Delsarte–Yudin bounds for 136 axes on ℝP⁶ with the Yukawa repulsion exp(−2r)/r

N = 136 undirected axes in ℝ⁷ act as classical particles. Two at an angle θ have the distance r = sin θ. The energy E sums exp(−2r)/r over all 9180 pairs, and E₀ is its minimum.

Bounds are rounded outwards (lower ones down, upper ones up). Gaps come from the printed bounds, and shares of the gap are rounded so that they add up.

Write exp(−2r)/r as f(t), with t = cos²θ. The zonal polynomials of ℝP⁶ are P₁ = (7t − 1)/6, P₂ = (33t² − 18t + 1)/16, P₃ = (143t³ − 143t² + 33t − 1)/32, P₄ = (4199t⁴ − 6188t³ + 2730t² − 364t + 7)/384, … By the addition theorem, each structure factor S_k = 1 + (1/68) Σ_pairs P_k(t) is a sum of squares. For h = Σ c_k P_k,
E = 9248 c₀ − 68 h(1) + Σ_pairs (f − h) + 68 Σ_(k≥1) c_k S_k,
so E₀ ≥ 9248 c₀ − 68 h(1) if h ≤ f and c₁, c₂, … ≥ 0.

Where should h touch f? The uniform moments are ⟨t^j⟩ = 1/7, 1/21, 5/231, 5/429, … If S₁ to S_m vanished, a particle's 135 partners would have Σ t^j = 136⟨t^j⟩ − 1 = 129/7, 115/21, 449/231, 251/429, … up to j = m. Rule m, the Gauss or Radau quadrature for these sums, puts w partners at each root t of a polynomial. As f's derivatives are nonnegative, its Hermite interpolant there is an h ≤ f. Each has c_k ≥ 0, and proves E₀ ≥ 68 Σ w f. The last column is the rule's own 1 + Σ w P_(m+1)(t), which no real configuration can make negative. All entries are calculated from the unrounded t and w.
m | polynomial | t (w) | f(t) | lower bound | S_(m+1)
1 | 315t − 43 | 0.137 (135) | 0.1678 | 1540.2 | −6.1
2 | t(387t − 115) | 0 (72.98), 0.297 (62.02) | 0.1353, 0.2230 | 1612.2 | −1.4
3 | 891t² − 360t + 13 | 0.040 (94.81), 0.364 (40.19) | 0.1438, 0.2544 | 1622.64 | 1.3
At m = 4, the rule has a root outside (0, 1). Rule 3 has S₅ = 2.0, S₆ = −0.35, S₇ = 1.7, S₈ = 0.88, S₉ = 1.0.

For an explicit h of degree 3, round the nodes to 0.05, 0.05, 0.35, 0.35 (doubled where h is tangent). Calculated unrounded and shown to 6 decimals, f's divided differences are
order 0: 0.146064, 0.146064, 0.247323, 0.247323
order 1: 0.226734, 0.337531, 0.497015
order 2: 0.369323, 0.531613
order 3: 0.540966
h = 0.146064 + 0.226734(t − 0.05) + 0.369323(t − 0.05)² + 0.540966(t − 0.05)²(t − 0.35)
= 0.135177 + 0.210088t + 0.125889t² + 0.540966t³
= 0.182893 + 0.384847 P₁ + 0.323324 P₂ + 0.121055 P₃.
Here f − h = (t − 0.05)²(t − 0.35)² f⁽⁴⁾(ξ)/24 ≥ 0, h(1) = 1.01212 and E₀ ≥ 1622.5.

Rule 3 violates S₆ ≥ 0. Linear programs go further, with h ≤ f proved in interval arithmetic.
degree | k > 3 held at S_k ≈ 0 | nearest shells t (w) with w ≥ 0.01, uncertified | lower bound | next S_k ≤ −0.002 (k ≤ 16) | seconds
6 | 6 | 0 (21.5), 0.056 (74.89), 0.368 (38.61) | 1622.88 | – | 0.03

The best of 329 numerical descents has, numerically, 136 inequivalent sites, with t from 0 to 0.505. Its verified energy gives 1622.88 ≤ E₀ ≤ 1624.41. Random positions average 1711.20, so the correlation energy (the amount that the upper bound saves) is 86.79. Relative to the correlation energy, the gap is 97% at degree 1, 14% at 2, 2.0% at 3 and 1.8% at 6.

Of the remaining gap of 1.53, Σ (f − h) supplies 55.9% (all shares are uncertified, and from unrounded values). Here the trial's pairs are assigned to the relaxed optimum's nearest shell in t:
r | partners, relaxed | partners, trial | share of gap
0.795 | 38.6 | 37.5 | 44.4%
0.972 | 74.9 | 50.71 | 10.7%
1.000 | 21.5 | 46.79 | 0.8%
The S_k supply 44.1%. Forbidding P_k at degree 6 adds the last column to the relative gap. A 0 means zero within the solvers' tolerance.
k | c_k | relaxed S_k | trial S_k | share of gap | loss
1 | 0.388 | 0 | 1.3×10⁻⁵ | under 0.1% | 381%
2 | 0.332 | 0 | 0.00066 | 1.0% | 87%
3 | 0.128 | 0 | 0.013 | 7.7% | 10%
4 | 0 | 1.4 | 1.7 | 0% | 0
5 | 0 | 1.8 | 1.1 | 0% | 0
6 | 0.0108 | 0 | 0.73 | 35.4% | 0.27%

No slack term can exceed the gap, so a ground state has every r ≥ 0.24 (by interval bounds on the last f − h; the trial's least is 0.703) and S₁ ≤ 1.53/(68c₁) ≤ 0.058.